An electron in a layer with an electric field, a magnetic field and a Robin wall: Temple and Lehmann bounds

In effective atomic units, H = −½ d²/dz² − 0.25z + 0.03125z² acts in the 1D continuum region 0 < z < 4, with ψ = 0 at z = 0 and ∂ψ/∂z = −½ψ at z = 4. The electric force is 0.25, towards the right wall. A magnetic field B = 0.25 lies in the plane of the walls, and the momentum along them centres its parabola at z = 0. Enclose E, the lowest level.

Bounds, including intermediate ones, are rounded outwards (lower ones down, upper ones up). Gaps and percentages come from the printed numbers.

If E < ρ ≤ E₂, the second level, then (H − E)(H − ρ) ≥ 0. That gives Temple's E ≥ ⟨H⟩ − variance/(ρ − ⟨H⟩) whenever ⟨H⟩ < ρ. Since −0.25z + 0.03125z² ≥ −0.5, and the second level without it is at least 0.8086, E₂ ≥ 0.3086. Rounding down, take ρ = 0.3.

Put z = 4x and write ψ = f(x). On 0 < x < 1,
  Hf = [−f″ − (32x − 16x²)f]/32.
The measure is dx, and f needs f(0) = 0 and f′(1) = −2f(1). The first three basis functions are
  f₁ = 4x − 3x²,  Hf₁ = 3/16 − 4x² + 5x³ − (3/2)x⁴
  f₂ = 5x² − 4x³,  Hf₂ = −5/16 + (3/4)x − 5x³ + (13/2)x⁴ − 2x⁵
  f₃ = 6x³ − 5x⁴,  Hf₃ = −(9/8)x + (15/8)x² − 6x⁴ + 8x⁵ − (5/2)x⁶
i, j | ⟨fᵢ, fⱼ⟩ | ⟨fᵢ, Hfⱼ⟩ | ⟨Hfᵢ, Hfⱼ⟩
1, 1 | 17/15 | −151/560 | 2297/26880
1, 2 | 4/5 | −37/168 | 3553/80640
2, 2 | 13/21 | −107/720 | 5029/98560
1, 3 | 64/105 | −121/672 | 32603/887040
2, 3 | 1/2 | −1123/10080 | 4823/126720
3, 3 | 53/126 | −1363/18480 | 24951/640640

Alone, f₁ has ⟨H⟩ = −453/1904 ≈ −0.23792 and variance 0.01879. Subtracting 0.01879/0.5379 ≈ 0.03493 gives E ≥ −0.2729.
The 2×2 secular equation 521472ε² − 144224ε − 71403 = 0 has roots −0.25674 and 0.53332 (rounded up), so E ≤ −0.25674. Lehmann's vector, which maximizes the Temple bound, is near
  f = f₁ + f₂ = 4x + 2x² − 4x³,
  Hf = −1/8 + (3/4)x − 4x² + 5x⁴ − 2x⁵,
with ⟨H⟩ = −541/2112 ≈ −0.25616 and variance 0.001381. Subtracting 0.001381/0.5562 ≈ 0.00248 gives E ≥ −0.25864.
The 3×3 secular equation 3818496ε³ − 8484416ε² + 1160624ε + 922011 = 0 has roots −0.25676, 0.46761 and 2.0111 (rounded up), so E ≤ −0.25676. Lehmann's vector is near
  f = 6f₁ + 6f₂ − f₃ = 24x + 12x² − 30x³ + 5x⁴,
  Hf = −3/4 + (45/8)x − (207/8)x² + 36x⁴ − 20x⁵ + (5/2)x⁶,
with ⟨H⟩ ≈ −0.25503 and variance 0.002002. Subtracting 0.002002/0.5550 ≈ 0.00361 gives E ≥ −0.25864.

More polynomials close the gap, which is given relative to Δ = E₂ − E ≈ 0.715:
functions | Ritz upper | Temple with Ritz's vector | Lehmann lower | gap/Δ | seconds
1 | −0.237 | −0.273 | −0.273 | 0.050 | 0.002
2 | −0.2567 | −0.2594 | −0.2587 | 0.0028 | 0.003
3 | −0.2567 | −0.2599 | −0.2587 | 0.0028 | 0.004
4 | −0.257029 | −0.257055 | −0.257042 | 1.8e-5 | 0.004
6 | −0.25703001 | −0.25703105 | −0.25703050 | 6.9e-7 | 0.008
8 | −0.25703002830 | −0.25703002978 | −0.25703002896 | 9.2e-10 | 0.01

The lower bound that each floor gives, with three functions (the last is min Hψ/ψ for a polynomial with one node):
floor | ρ | Lehmann
potential's minimum | 0.3086 | −0.25856
local energy | 0.457 | −0.25746
At ρ = 0.3, raising the lower bound from −0.2587 to −0.25703002896 closes 83% of the 3-function gap.

Local-energy bounds on the same level with ∂ψ/∂z = −σψ at z = 4:
σ | lower | upper
0 | −0.36564 | −0.36563
0.2 | −0.31309 | −0.31308
2 | −0.14608 | −0.14607
∞ (ψ = 0) | −0.05880 | −0.05879